Saturation field of competing exchange on the square-kagome lattice with the short diagonals of its octagons, J = (0.6, 1, −1, 0.4)

Spins 1/2 sit on the infinite square-kagome lattice with the short diagonals of its octagons. Its 2D cell has six sites (A1, A2, B1 to B4), and B2(1,0) is B2 shifted by (1,0) cells. Each cell's 20 bonds form four symmetry classes:
class 1, J₁ = 0.6: A1–B1, A1–B2, A1–B3, A1–B4, A2–B1, A2–B2(1,0), A2–B3(1,−1), A2–B4(0,−1) (making a connected net)
class 2, J₂ = 1: B1–B2, B1–B4(0,−1), B2–B3(0,−1), B3–B4 (making squares)
class 3, J₃ = −1: A1–A2, A1–A2(−1,0), A1–A2(0,1), A1–A2(−1,1) (short diagonals, making a connected net)
class 4, J₄ = 0.4: B1–B2(1,0), B1–B4, B2–B3, B3–B4(−1,0) (short diagonals, making squares)
H = Σ J Sᵢ·Sⱼ − h Σ Sᶻᵢ counts each bond once, with ħ = 1. Bound h*, the least h at which the fully polarized state is a ground state.

Bounds are rounded outwards (lower ones down, upper ones up), and a tiny safety margin can shift even round values. Gaps come from the printed bounds.

Let p₁, p₂, p₃, p₄ average the singlet projector Π = 1/4 − S·S by class, and n average ν = 1/2 − Sᶻ. A cell's energy exceeds the polarized state's by −4.8 p₁ − 4p₂ + 4p₃ − 1.6 p₄ + 6hn. Since 0 ≤ Πᵢⱼ ≤ νᵢ + νⱼ, and the antiferromagnetic couplings sum to 2.4 at A1 and 4 at B1, h* ≤ 4.

Give a magnon, or one flipped spin, the amplitudes u = 0, 0, −1, 1, −1, 1 on A1, A2, B1, B2, B3, B4 in every cell. A bond's Π is then (Δu)²/2, and by class Σ(Δu)² is 8 × 1² = 8, 4 × 2² = 16, 0 and 4 × 2² = 16. So h* ≥ (0.6 × 8 + 16 + 0.4 × 16)/(2 × 4) = 17/5 = 3.4.

A search for compact bound states of two, three or four magnons found none that beats one magnon.

Spread the coefficients of −4.8 p₁ − 4p₂ + 4p₃ − 1.6 p₄ + 6hn over a cluster to make an operator W, perhaps with added terms whose weights cancel over equivalent places. If W ≥ 0, then summing its symmetry copies shows that no state lies below the polarized one, so h* ≤ h. Here is one of 12 clusters tried with tuned weights, the best trade-off of bound and simplicity in its size range:
I, B1 with four of its six neighbours and two further sites: B1, A1, A2, B2, B4(0,−1), B1(−1,0), B1(0,−1)
The table has the best h at which a search by Newton's method certified each, to 0.001, with the number of free weights in brackets.
cluster | sites | equal weights | tuned weights | added pair terms | added three-site terms | gap relative to 3.400 | seconds
I | 7 | 5.233 | 3.401 (3) | 3.401 (5) | 3.401 (6) | 0.029% | 0.8

At h = 3.41, number the sites of I from 1 to 7 and share out these weights evenly:
Π, class 1, total −4.8: −2.4 over 1–2, 1–3; −2.4 over 2–4, 3–5
Π, class 2, total −4: −4 over 1–4, 1–5
Π, class 3, total 4: 4 over 2–3
Π, class 4, total −1.6: −1.6 over 4–6, 5–7
ν, A sites, total 6.82: 6.82 over 2, 3
ν, B sites, total 13.64: 5.2 over 1; 6.84 over 4, 5; 1.6 over 6, 7
With 1 to 6 flipped spins, W's lowest levels are 0.0079, 0.32, 1.3, 4.1, 7.3, 11, and no other sector of flipped spins goes below the least of them. Interval Cholesky factorization proves W ≥ 0.0079 outside the polarized state, where it vanishes, so h* ≤ 3.41. The table's 3.401 comes from a separate certificate at that h, with the weights tuned to seven decimals.

The best upper bound is the table's entry for I with tuned weights, whose certificate isn't printed. So 3.400 ≤ h* ≤ 3.401. The two sides are only 0.001 apart.